The mean radius and inner probability of a donor with a central-cell attraction, for l = 0

One particle moves in the 3D continuum with H = −½∇² + V, where V = −1/r − exp(−r)/r. Its lowest state with angular momentum l = 0 is ψ, with energy E₀. Enclose the mean radius ⟨r⟩ and the inner probability P that r < 1, using trial functions that are exp(−κr) times a polynomial of n terms. Bounds are rounded outwards. Widths are taken from the printed bounds; other table entries, intermediate steps and diagnostics use unrounded values.

The bound τ is rounded up, except where it multiplies another number. The table's energies E are rounded up too.

The exponential is at most 1, so V ≥ −2/r, and the second l = 0 level is at least that Coulomb problem's, β = −1/2.

Take the radial trial function φ = (1 + r/20)g, with g = exp(−2r). Averages over the density g²r² are [rᵏ exp(−μr)] = 32(k + 2)!/(4 + μ)^(k + 3). Hφ = hg, with h = 19/(20r) − 37/20 − r/10 + (−1/r − 1/20) exp(−r). The squared norm is 1 + 3/40 + 3/1600 = 1723/1600, while [(1 + r/20)h] = 19/10 − 721/400 − 231/1600 − 3/800 − 32/25 − 32/625 − 12/15625 ≈ −1.38259 and [h²] ≈ 1.78505. So E ≈ −1.2839, which before rounding leaves the variance σ² ≈ 0.0092421. By Temple and Eckart, φ's angle to ψ has tan θ ≤ τ = σ/(β − E) = 0.096136/0.78389 ≈ 0.12264.

A small angle alone does not bound an unbounded A. But expanding ⟨ψ|A|φ⟩ about either state shows that their means differ by at most τ(Δ + Δ_ψ), where Δ and Δ_ψ are the standard deviations of A in φ and ψ. For A = r, φ has ⟨A⟩ = 5295/6892 ≈ 0.7683 and ⟨A²⟩ = 10845/13784, so Δ = 0.4433. The gap limits ψ's spread: Aψ's excited part has the energy ½⟨A′²⟩, so Δ_ψ² ≤ ⟨A′²⟩/(2(β − E)) ≤ 0.7987². So ⟨A⟩ ≤ 0.7683 + 0.1226×(0.4433 + 0.7987) ≈ 0.9206. From below, A ≥ 0 is enough (Weinhold): ⟨A⟩ ≥ ⟨ψ|A|φ⟩²/0.7683 ≥ (0.7683 − 0.1226×0.4433)²/(0.7683(1 + τ²)) ≈ 0.6535.

In φ, P = 1 − (23743/1723) exp(−4) ≈ 0.7476 = sin²(1.044). A projector's angle changes by at most θ ≤ 0.1221, so P lies in [0.635, 0.846].

Each row takes the round κ with the least τ, in a range set by a numerical estimate of ⟨r⟩, with round coefficients up to n = 2 and Ritz vectors beyond, all evaluated in exact rationals. The times leave out the search:
n | κ | ms | E | σ | τ | ⟨r⟩ in φ | in ψ | P in φ | in ψ
1 | 2 | 0.4 | −1.28000 | 0.122 | 0.157 | 0.7500 | [0.605, 0.944] | 0.7619 | [0.619, 0.880]
2 | 2 | 0.8 | −1.28389 | 0.0961 | 0.123 | 0.7683 | [0.653, 0.921] | 0.7476 | [0.635, 0.846]
3 | 2 | 2 | −1.28711 | 0.0135 | 0.0171 | 0.8086 | [0.792, 0.831] | 0.7170 | [0.701, 0.733]
4 | 2 | 2 | −1.28711 | 0.00993 | 0.0127 | 0.8085 | [0.796, 0.825] | 0.7169 | [0.705, 0.729]
6 | 9/4 | 6 | −1.28711 | 0.000807 | 0.00103 | 0.8085 | [0.8075, 0.8099] | 0.7170 | [0.7160, 0.7179]
8 | 9/4 | 9 | −1.28711 | 4.47×10⁻⁵ | 5.69×10⁻⁵ | 0.80853 | [0.80847, 0.80861] | 0.71697 | [0.71692, 0.71703]
12 | 7/3 | 15 | −1.28711 | 2.73×10⁻⁷ | 3.48×10⁻⁷ | 0.80852858 | [0.80852824, 0.80852903] | 0.71697380 | [0.71697348, 0.71697412]

The last intervals are 9.8×10⁻⁵% and 8.9×10⁻⁵% of their middles wide. Finite differences (uncertified) give ⟨r⟩ = 0.8085 and P = 0.7170, and the rest of the spectrum from −0.183, so β keeps 71% of the gap. The worked φ's true tan θ is 0.047, against 0.13. For ⟨r⟩, the true Δ_ψ is 0.480, against the last row's bound of 0.798.